Ground-state bootstrap of a loop of three Josephson junctions

Superconducting islands 1 and 2 and the ground, 0, are joined by the junctions 1–0, 1–2 (flux phase π) and 2–0. A junction of the default area, 1, has capacitance C and Josephson energy 6, in units of e²/2C. A further capacitance 2C joins 2–0. H = 4nᵀc⁻¹n + V, where c is the capacitance matrix in units of C, nⱼ = −i ∂/∂φⱼ counts Cooper pairs, with no cut-off, and
  V = −6 cos φ₁ − 6 cos φ₂ + 6 cos(φ₁ − φ₂).
Bound the ground energy E₀ on both sides.

Bounds, including derived ones, are rounded outwards (lower ones down, upper ones up). Gaps and growth factors come from the printed numbers.

Here c = [2, −1; −1, 4], so the charging energy is (16n₁² + 8n₁n₂ + 8n₂²)/7. The ground state is invariant under (φ₁, φ₂) → (−φ₁, −φ₂). For an angle θ, write i[H, θ] = 2κm with [θ, m] = i, and V′ = i[m, V]. The stationarity of m sin tθ is the recursion 2κt⟨m cos tθ m⟩ = ⟨V′ sin tθ⟩ − ½κt³⟨cos tθ⟩. For instance, at t = 1:
  θ = φ₁: κ = 16/7, m = n₁ + 0.25n₂, V′ = 6 sin φ₁ + 1.5 sin φ₂ − 4.5 sin(φ₁ − φ₂)
    ⟨m cos θ m⟩ = (84 − 32⟨cos φ₁⟩ − 63⟨cos φ₂⟩ − 84⟨cos 2φ₁⟩ − 21⟨cos(φ₁ + φ₂)⟩ + 21⟨cos(φ₁ − φ₂)⟩ + 63⟨cos(2φ₁ − φ₂)⟩)/128
  θ = φ₁ − φ₂: κ = 16/7, m = 0.75n₁ − 0.25n₂, V′ = 4.5 sin φ₁ − 1.5 sin φ₂ − 6 sin(φ₁ − φ₂)
    ⟨m cos θ m⟩ = (−84 + 21⟨cos φ₁⟩ + 63⟨cos φ₂⟩ − 32⟨cos(φ₁ − φ₂)⟩ − 63⟨cos(2φ₁ − φ₂)⟩ − 21⟨cos(φ₁ − 2φ₂)⟩ + 84⟨cos(2φ₁ − 2φ₂)⟩)/128
  θ = φ₂: κ = 8/7, m = 0.5n₁ + n₂, V′ = 3 sin φ₁ + 6 sin φ₂ + 3 sin(φ₁ − φ₂)
    ⟨m cos θ m⟩ = (42 − 21⟨cos φ₁⟩ − 8⟨cos φ₂⟩ − 21⟨cos(φ₁ + φ₂)⟩ + 21⟨cos(φ₁ − φ₂)⟩ − 42⟨cos 2φ₂⟩ + 21⟨cos(φ₁ − 2φ₂)⟩)/32

For a real periodic F, H is the local energy ε = (H exp F)/exp F plus a positive form in the operators ∂ⱼ − ∂ⱼF. Take
  F = cos φ₁ + 1.1 cos φ₂ − cos(φ₁ − φ₂)
  ∂₁F = −sin φ₁ + sin(φ₁ − φ₂)
  ∂₂F = −1.1 sin φ₂ − sin(φ₁ − φ₂)
  ε = (−521 − 540 cos φ₁ − 530 cos φ₂ + 200 cos 2φ₁ + 110 cos(φ₁ + φ₂) + 540 cos(φ₁ − φ₂) + 121 cos 2φ₂ − 300 cos(2φ₁ − φ₂) − 110 cos(φ₁ − 2φ₂) + 200 cos(2φ₁ − 2φ₂))/175
A sum of squares proves ε ≥ −6.27, so E₀ ≥ −6.27. With more harmonics,
  F = 1.19 cos φ₁ + 1.14 cos φ₂ − 0.08 cos 2φ₁ − 1.19 cos(φ₁ − φ₂) + 0.12 cos(2φ₁ − φ₂) − 0.08 cos(2φ₁ − 2φ₂)
  ε = (−71672 − 26222 cos φ₁ − 37029 cos φ₂ + 15522 cos 2φ₁ + 7854 cos(φ₁ + φ₂) + 26222 cos(φ₁ − φ₂) + 12228 cos 2φ₂ − 7616 cos 3φ₁ − 1824 cos(2φ₁ + φ₂) − 22035 cos(2φ₁ − φ₂) − 7854 cos(φ₁ − 2φ₂) + 512 cos 4φ₁ + 15708 cos(3φ₁ − φ₂) + 15522 cos(2φ₁ − 2φ₂) − 1344 cos(4φ₁ − φ₂) − 15708 cos(3φ₁ − 2φ₂) − 1824 cos(2φ₁ − 3φ₂) + 1776 cos(4φ₁ − 2φ₂) + 7616 cos(3φ₁ − 3φ₂) − 1344 cos(4φ₁ − 3φ₂) + 512 cos(4φ₁ − 4φ₂))/17500
Now ε ≥ −5.92, so E₀ ≥ −5.92.

At level L, an operator O combines products of up to L of V's exponentials, and of up to L − 1 with one nⱼ. Every state has ⟨O†O⟩ ≥ 0, and the ground state is stationary and has ⟨O†[H, O]⟩ ≥ 0 too. The least and greatest ⟨H⟩ that they allow bound E₀, by exactly checked semidefinite duals. The gap is from the lower bound to the best trial energy, relative to the zero-point energy, E₀ − min V ≈ 3.43.

L | operators | lower, from ⟨O†O⟩ alone | lower | upper | gap | seconds
1 | 9 | −6.49 | −6.17 | none | 0.17 | 0.08
2 | 33 | −5.649 | −5.586 | −4.68 | 0.0038 | 0.4
3 | 75 | −5.5821 | −5.573116 | −5.12 | 1.5×10⁻⁵ | 5

Trial states give E₀ ≤ −5.00 (a product state) and E₀ ≤ −5.573066 (all |nⱼ| ≤ 15). The bootstrap's upper bound can't pass about −5.34, the ground energy with n shifted by (0.5, 0), whose commutators are the same. With constraints left out at level 2:

restriction | lower | distance from the best trial energy grows by
no exponential multiplies an nⱼ | −5.673 | ×7.7
only multiples of one term's angle | −5.606 | ×2.5
no product of two exponentials | −5.69 | ×9.0
no new operator uses φ₁ − φ₂ | −5.667 | ×7.3
no new operator uses φ₂ | −5.652 | ×6.1

The constraints bound other means too. The last two columns are uncertified.

mean of | certified at level 2, with ⟨H⟩ ≤ the trial energy | an optimum of ⟨O†O⟩ ≥ 0 at level 1 | product state
cos φ₁ | [0.242, 0.342] | 0.37 | 0.43
cos(φ₁ − φ₂) | [−0.342, −0.242] | −0.37 | −0.12
cos φ₂ | [0.520, 0.585] | 0.52 | 0.57
n₁² | [0.291, 0.373] | 0.33 | 0.41
n₁n₂ | [−0.215, −0.121] | −0.16 | 0 within 10⁻⁴
n₂² | [0.56, 0.68] | 0.44 | 0.67

O = 0.4 sin φ₁ − sin φ₂ + 0.4 sin(φ₁ − φ₂) has zero mean, ⟨O[H, O]⟩ ≤ 0.964 and ⟨O²⟩ ≥ 1.328, so E₁ − E₀ ≤ 0.726 (diagonalization gives 0.561). With a flux phase of 0 on junction 1–2 instead, level 2 and a trial state put E₀ in [−12.5141, −12.5111], lower by at least 6.93. With a flux phase of π/2 on junction 1–2 instead, level 2 and a trial state put E₀ in [−10.5121, −10.5097], lower by at least 4.93. The harmonic approximation min V + ½Σω, with min V ≈ −9 and ω ≈ 3.21, 4.90, gives −4.945, which is provably too high.